Ground-state bootstrap of a soft mode with three components

On the whole of ℝ³, with ħ = 1, H = ½(p_x² + p_y² + p_z²) + V and
  V = −0.25(x² + y² + z²) − 0.5(x² + y² + z²)² + 0.1(x² + y² + z²)³ + 0.5x.
Bound the ground energy E₀ on both sides.

Bounds, including derived ones, are rounded outwards (lower ones down, upper ones up). Widths and growth factors come from the printed numbers, and keep two significant digits.

Expanded, V = 0.1x⁶ + 0.3x⁴y² + 0.3x⁴z² + 0.3x²y⁴ + 0.6x²y²z² + 0.3x²z⁴ + 0.1y⁶ + 0.3y⁴z² + 0.3y²z⁴ + 0.1z⁶ − 0.5x⁴ − x²y² − x²z² − 0.5y⁴ − y²z² − 0.5z⁴ − 0.25x² − 0.25y² − 0.25z² + 0.5x. The ground state is invariant under z → −z, y → −y and (y, z) → (z, y). The partial derivatives of V are
  V_x = 0.6x⁵ + 1.2x³y² + 1.2x³z² + 0.6xy⁴ + 1.2xy²z² + 0.6xz⁴ − 2x³ − 2xy² − 2xz² − 0.5x + 0.5
  V_y = 0.6x⁴y + 1.2x²y³ + 1.2x²yz² + 0.6y⁵ + 1.2y³z² + 0.6yz⁴ − 2x²y − 2y³ − 2yz² − 0.5y
  V_z = 0.6x⁴z + 1.2x²y²z + 1.2x²z³ + 0.6y⁴z + 1.2y²z³ + 0.6z⁵ − 2x²z − 2y²z − 2z³ − 0.5z
Stationarity, ⟨[H, O]⟩ = 0, gives
  O = xp_x: ⟨p_x²⟩ = 0.6⟨x⁶⟩ + 1.2⟨x⁴y²⟩ + 1.2⟨x⁴z²⟩ + 0.6⟨x²y⁴⟩ + 1.2⟨x²y²z²⟩ + 0.6⟨x²z⁴⟩ − 2⟨x⁴⟩ − 2⟨x²y²⟩ − 2⟨x²z²⟩ − 0.5⟨x²⟩ + 0.5⟨x⟩
  O = yp_y: ⟨p_y²⟩ = 0.6⟨x⁴y²⟩ + 1.2⟨x²y⁴⟩ + 1.2⟨x²y²z²⟩ + 0.6⟨y⁶⟩ + 1.2⟨y⁴z²⟩ + 0.6⟨y²z⁴⟩ − 2⟨x²y²⟩ − 2⟨y⁴⟩ − 2⟨y²z²⟩ − 0.5⟨y²⟩
  O = p_x: 0.6⟨x⁵⟩ + 1.2⟨x³y²⟩ + 1.2⟨x³z²⟩ + 0.6⟨xy⁴⟩ + 1.2⟨xy²z²⟩ + 0.6⟨xz⁴⟩ − 2⟨x³⟩ − 2⟨xy²⟩ − 2⟨xz²⟩ − 0.5⟨x⟩ + 0.5 = 0
So E₀ = ⟨ε⟩, with ε = 0.4x⁶ + 1.2x⁴y² + 1.2x⁴z² + 1.2x²y⁴ + 2.4x²y²z² + 1.2x²z⁴ + 0.4y⁶ + 1.2y⁴z² + 1.2y²z⁴ + 0.4z⁶ − 1.5x⁴ − 3x²y² − 3x²z² − 1.5y⁴ − 3y²z² − 1.5z⁴ − 0.5x² − 0.5y² − 0.5z² + 0.75x.

Every state has ⟨O†O⟩ ≥ 0, and the ground state also has ⟨O†[H, O]⟩ ≥ 0, as O cannot lower its energy. For O = ∂_x + W, with a polynomial W, these are ⟨P⟩ ≥ 0 and ⟨N⟩ ≥ 0, where
  P = xV_x + W² − W_x, N = ½V_xx − 2WV_x + 0.5|∇W|², and likewise in the other variables.

From below:
  O = ∂_x + 0.29 − 0.87x − 0.04x² + 0.18y² + 0.18z² + 0.4x³ + 0.45xy² + 0.45xz²: P₁ = 0.76x⁶ + 1.56x⁴y² + 1.56x⁴z² + 0.8025x²y⁴ + 1.605x²y²z² + 0.8025x²z⁴ − 0.032x⁵ + 0.108x³y² + 0.108x³z² + 0.162xy⁴ + 0.324xy²z² + 0.162xz⁴ − 2.6944x⁴ − 2.7974x²y² − 2.7974x²z² + 0.0324y⁴ + 0.0648y²z² + 0.0324z⁴ + 0.3016x³ − 0.0522xy² − 0.0522xz² − 0.9663x² − 0.3456y² − 0.3456z² + 0.0754x + 0.9541
  O = ∂_y − 0.79y − 0.26xy + 0.32x²y + 0.37y³ + 0.37yz²: P₂ = 0.7024x⁴y² + 1.4368x²y⁴ + 1.4368x²y²z² + 0.7369y⁶ + 1.4738y⁴z² + 0.7369y²z⁴ − 0.1664x³y² − 0.1924xy⁴ − 0.1924xy²z² − 2.438x²y² − 2.5846y⁴ − 2.5846y²z² + 0.4108xy² − 0.32x² − 0.9859y² − 0.37z² + 0.26x + 0.79
  O = ∂_z − 0.79z − 0.26xz + 0.32x²z + 0.37y²z + 0.37z³: P₃ = 0.7024x⁴z² + 1.4368x²y²z² + 1.4368x²z⁴ + 0.7369y⁴z² + 1.4738y²z⁴ + 0.7369z⁶ − 0.1664x³z² − 0.1924xy²z² − 0.1924xz⁴ − 2.438x²z² − 2.5846y²z² − 2.5846z⁴ + 0.4108xz² − 0.32x² − 0.37y² − 0.9859z² + 0.26x + 0.79
  ε − 0.5P₁ − 0.5P₂ − 0.5P₃ = 0.02x⁶ + 0.0688x⁴y² + 0.0688x⁴z² + 0.08035x²y⁴ + 0.1607x²y²z² + 0.08035x²z⁴ + 0.03155y⁶ + 0.09465y⁴z² + 0.09465y²z⁴ + 0.03155z⁶ + 0.016x⁵ + 0.0292x³y² + 0.0292x³z² + 0.0152xy⁴ + 0.0304xy²z² + 0.0152xz⁴ − 0.1528x⁴ − 0.3823x²y² − 0.3823x²z² − 0.2239y⁴ − 0.4478y²z² − 0.2239z⁴ − 0.1508x³ − 0.1793xy² − 0.1793xz² + 0.30315x² + 0.35075y² + 0.35075z² + 0.4523x − 1.26705
This is −1.456 plus a sum of squares, whose exact Gram blocks have sizes 8, 5 and 5.
Hence E₀ ≥ −1.456.

From above:
  O = ∂_x + 1.5x + 0.2y² + 0.2z²: N₄ = −0.24x⁵y² − 0.24x⁵z² − 0.48x³y⁴ − 0.96x³y²z² − 0.48x³z⁴ − 0.24xy⁶ − 0.72xy⁴z² − 0.72xy²z⁴ − 0.24xz⁶ − 1.8x⁶ − 3.6x⁴y² − 3.6x⁴z² − 1.8x²y⁴ − 3.6x²y²z² − 1.8x²z⁴ + 0.8x³y² + 0.8x³z² + 0.8xy⁴ + 1.6xy²z² + 0.8xz⁴ + 7.5x⁴ + 7.8x²y² + 7.8x²z² + 0.3y⁴ + 0.6y²z² + 0.3z⁴ + 0.2xy² + 0.2xz² − 1.5x² − 1.12y² − 1.12z² − 1.5x + 0.875
  O = ∂_y + 1.4y − 0.2xy: N₅ = 0.24x⁵y² + 0.48x³y⁴ + 0.48x³y²z² + 0.24xy⁶ + 0.48xy⁴z² + 0.24xy²z⁴ − 1.68x⁴y² − 3.36x²y⁴ − 3.36x²y²z² − 1.68y⁶ − 3.36y⁴z² − 1.68y²z⁴ − 0.8x³y² − 0.8xy⁴ − 0.8xy²z² + 0.3x⁴ + 7.4x²y² + 0.6x²z² + 7.1y⁴ + 7.4y²z² + 0.3z⁴ − 0.2xy² − 0.98x² − 1.58y² − z² − 0.28x + 0.73
  O = ∂_z + 1.4z − 0.2xz: N₆ = 0.24x⁵z² + 0.48x³y²z² + 0.48x³z⁴ + 0.24xy⁴z² + 0.48xy²z⁴ + 0.24xz⁶ − 1.68x⁴z² − 3.36x²y²z² − 3.36x²z⁴ − 1.68y⁴z² − 3.36y²z⁴ − 1.68z⁶ − 0.8x³z² − 0.8xy²z² − 0.8xz⁴ + 0.3x⁴ + 0.6x²y² + 7.4x²z² + 0.3y⁴ + 7.4y²z² + 7.1z⁴ − 0.2xz² − 0.98x² − y² − 1.58z² − 0.28x + 0.73
  −ε − 0.3N₄ − 0.3N₅ − 0.3N₆ + 0.1V_x = 0.14x⁶ + 0.384x⁴y² + 0.384x⁴z² + 0.348x²y⁴ + 0.696x²y²z² + 0.348x²z⁴ + 0.104y⁶ + 0.312y⁴z² + 0.312y²z⁴ + 0.104z⁶ + 0.06x⁵ + 0.12x³y² + 0.12x³z² + 0.06xy⁴ + 0.12xy²z² + 0.06xz⁴ − 0.93x⁴ − 1.74x²y² − 1.74x²z² − 0.81y⁴ − 1.62y²z² − 0.81z⁴ − 0.2x³ − 0.2xy² − 0.2xz² + 1.538x² + 1.61y² + 1.61z² − 0.182x − 0.6505
This is −1.1 plus a sum of squares, whose exact Gram blocks have sizes 6, 5 and 5.
Hence E₀ ≤ 1.1.

Give weight 1 to x, y and z and weight 3 to each momentum. Both conditions, for all O up to a total weight, and stationarity, for products of two such O, form a semidefinite program in the moments. Its least and greatest ⟨H⟩ bound E₀, and its duals are checked exactly. The width between the bounds is relative to the zero-point energy, E₀ − min V ≈ 2.36.

constraints | free moments | lower | upper | width | seconds
⟨V⟩ with position moments only | 19 | −3.6668 | none | — | 0.04
weight 3, without ⟨O†[H, O]⟩ ≥ 0 | 18 | −1.44 | none | — | 0.08
weight 3 (23 operators) | 24 | −1.44 | 0.41 | 0.78 | 0.1
weight 4 (47 operators) | 52 | −1.337 | −1.10 | 0.10 | 0.4
weight 5 (86 operators) | 94 | −1.3137 | −1.301 | 0.0054 | 2
weight 6 (150 operators) | 150 | −1.311604 | −1.31113 | 2.0×10⁻⁴ | 9
weight 7 (249 operators) | 239 | −1.3115191 | −1.31151780 | 5.5×10⁻⁷ | 60

Trial states give E₀ ≤ −1.02 (Hartree product) and E₀ ≤ −1.3115119 (34 oscillator states a variable). The bootstrap's upper bound passes the first at weight 4.

With constraints left out at weight 5, each bound's distance from the opposite end of the best interval, [−1.3115191, −1.31151780], grows by the factor in brackets:

restriction | lower | upper
momenta appear in no product | −1.335 (×11) | 0.10 (×130)
no O above weight 3 mixes variables | −1.381 (×32) | 0.28 (×150)
⟨O†O⟩ only without momenta | −2.41 (×500) | −0.72 (×56)
⟨O†[H, O]⟩ ≥ 0 only to weight 4, stationarity kept | −1.3158 (×2.0) | −1.270 (×3.9)
no O of weight 5 acts on x | −1.325 (×6.2) | −1.19 (×12)

The same constraints bound other means. The further columns are uncertified.

mean of | certified at weight 5 | a loose optimum at weight 3, without ⟨O†[H, O]⟩ ≥ 0 | Hartree product state
x | [−1.084, −1.060] | −1.02 | −1.22
x² | [1.558, 1.576] | 1.40 | 1.76
y² | [0.6961, 0.7021] | 0.61 | 0.49
x²y² | [0.812, 0.824] | 0.79 | 0.87
y²z² | [0.398, 0.410] | 0.39 | 0.24
x⁴ | [3.943, 4.008] | 3.48 | 4.40
p_x² | [0.982, 1.008] | 0.74 | 1.16

The covariance of x² and y² is in [−0.295, −0.260], so they are anticorrelated. O = y + 0.19xy − 0.01x²y − 0.05y³ − 0.05yz² has zero mean, ⟨O[H, O]⟩ ≤ 0.236 and ⟨O²⟩ ≥ 0.3576, so E₁ − E₀ ≤ 0.660 (diagonalization gives 0.636). The harmonic approximation min V + ½Σω, with min V ≈ −3.667 and ω ≈ 0.51, 0.51, 4.24, gives −1.037, which is provably too high.